²⁵Na in the d5/2–s1/2–d3/2 shell model with a Gaussian force, spin 1/2

²⁵Na is modelled as three protons and six neutrons outside an inert ¹⁶O core, in the finite basis of the orbits 0d5/2, 1s1/2 and 0d3/2 at ε = 0, 0.9 and 5.1 MeV. They interact only through the force v exp(−r₁₂²/(0.6 b)²), for oscillator orbitals of length b, with v = −72, −48, −12 and 30 MeV in triplet-even, singlet-even, triplet-odd and singlet-odd states. Bound E, the lowest of the 1,845 levels with spin I = 1/2.

Bounds are rounded outwards (lower ones down, upper ones up). Gaps come from the printed numbers, and each set of other percentages is rounded to sum to 100%, counting any unlisted rest.

Diagonal elements of the interaction V, in MeV:
d5/2–d5/2, J = 0…5: −1.70, −1.15, −0.51, −0.83, −0.26, −1.63
d5/2–s1/2, J = 2, 3: −0.44, −1.43 (T = 0) and −0.61, −0.09 (T = 1)
d5/2–d3/2, J = 1…4: −2.97, −1.36, −0.68, −1.63 (T = 0) and −0.15, −0.31, −0.06, −0.88 (T = 1)
s1/2–s1/2, J = 0, 1: −1.35, −2.02
s1/2–d3/2, J = 1, 2: −1.43, −0.77 (T = 0) and −0.09, −0.43 (T = 1)
d3/2–d3/2, J = 0…3: −1.19, −0.95, −0.30, −1.35
Between J = 0 pairs in d5/2, s1/2, d3/2, V ≈ [−1.70, −0.53, −1.26; −0.53, −1.35, −0.43; −1.26, −0.43, −1.19].

Average over all determinants of protons (d5/2)³, neutrons (d5/2)⁶. Pair counts times means of the unrounded V, isospin 0 then 1, are 10.5·(−1.2960) + 25.5·(−0.4404) for d5/2–d5/2. With Σε = 0, this centroid, taken without regard to spin, is −24.84.

H is the sum over 36 pairs of V + (ε₁ + ε₂)/8, whose lowest eigenvalues, with their (J, T), are at least −4.080 (1, 0), −2.651 (0, 1), −2.154 (3, 0) and −1.777 (2, 0). So E ≥ 36·(−4.080) ≥ −146.88. By Sasaki's bound one pair state holds at most (9 − 1)/2 = 4 pairs, so filling the multiplets gives E ≥ 12·(−4.080) + 12·(−2.651) + 12·(−2.154) ≥ −106.62.

Minimizing ⟨H⟩ over two-body density matrices that obey necessary conditions gives a lower bound. Coupled to good angular momentum, the matrix has 63 entries, with ⟨I²⟩ = 3/4 and ⟨T²⟩ ≥ 15/4. D, Q and G require ⟨O†O⟩ ≥ 0 for O = aa, a†a† and a†a, and T1 and T2 require ⟨O†O + OO†⟩ ≥ 0 for a†a†a† and a†a†a, in blocks labelled by the rank and isospin of O. Where a row's optimum clearly violates a block not yet imposed, one is named. The last row gives up isospin averaging, to fix exactly Z = 3 valence protons.
conditions | blocks, largest size | E ≥ | gap | violated eigenvalue | time
D | 10, 5 | −75.79 | 1681% | G(1, 0): −6.2 | 30 ms
DQ | 20, 5 | −74.72 | 1644% | G(1, 0): −3.5 | 50 ms
DG | 22, 8 | −34.95 | 253% | Q(3, 0): −0.020 | 60 ms
DQG | 32, 8 | −34.92 | 252% | T2(3/2, 1/2): −0.24 | 80 ms
+T1 | 45, 22 | −33.52 | 203% | T2(5/2, 1/2): −0.14 | 0.2 s
+T2 | 60, 66 | −31.44 | 131% | – | 1 s
+sharp Z | 64, 130 | −29.76 | 72% | – | 15 s
From above, diagonalization (23,558 states, 5 s) gives −27.70. So −29.76 ≤ E ≤ −27.70 MeV, with the lower bound from the +sharp Z row, whose own certificate isn't printed. Gaps to that upper bound are shares of 2.86 MeV, the trial state's gain below the centroid.

In the trial state, the DQG certificate's squares make up its gap of 7.22 MeV (G 73%, D 25%, Q 2%). Of its 12 G blocks, these matter most. Listed, from unrounded values, are the lowest eigenvalue at the DQ optimum, the MeV lost if the block is dropped, its squares' value in the trial state, and the main transitions in its leading square.
block | eigenvalue | loss | value | transitions
(1, 1) | −1.15 | 3.5 | 1.88 | 52% d3/2→d5/2, 20% d5/2→d5/2, 13% s1/2→s1/2
(1, 0) | −3.50 | 3.5 | 0.39 | 49% d3/2→d5/2, 36% d3/2→d3/2, 9% s1/2→s1/2
(3, 0) | −1.87 | 2.0 | 0.60 | 45% d3/2→d5/2, 32% d3/2→d3/2, 21% d5/2→d5/2
(2, 0) | −1.99 | 1.1 | 0.80 | 52% d3/2→s1/2, 21% s1/2→d5/2, 16% d5/2→s1/2
(2, 1) | −0.39 | 1.0 | 0.65 | 34% d3/2→d5/2, 25% d3/2→s1/2, 16% s1/2→d5/2
(3, 1) | −0.35 | 0.16 | 0.71 | 42% d3/2→d5/2, 26% d5/2→d5/2, 14% s1/2→d5/2
(0, 1) | −0.66 | 0.10 | 0.22 | 60% d3/2→d3/2, 26% s1/2→s1/2, 14% d5/2→d5/2

The orbits' occupations (uncertified), and the number of pairs in the fullest J = 0 isotriplet:
optimum | d5/2 | s1/2 | d3/2 | pairs
DQ | 5.23 | 2.16 | 1.61 | 21.18
DQG | 6.31 | 1.89 | 0.79 | 1.88
+T1 | 6.21 | 1.81 | 0.97 | 1.63
+T2 | 6.83 | 1.54 | 0.62 | 2.04
diagonalization | 6.55 | 2.11 | 0.34 | 1.98

With ⟨H⟩ ≤ −27.7 added, the last rung proves that the lowest state has, on average, 4.80 to 8.69 nucleons in d5/2, 0.00 to 3.68 in s1/2 and 0.00 to 1.57 in d3/2. So d5/2 holds at least 0.31 fewer than the 9 of simple filling.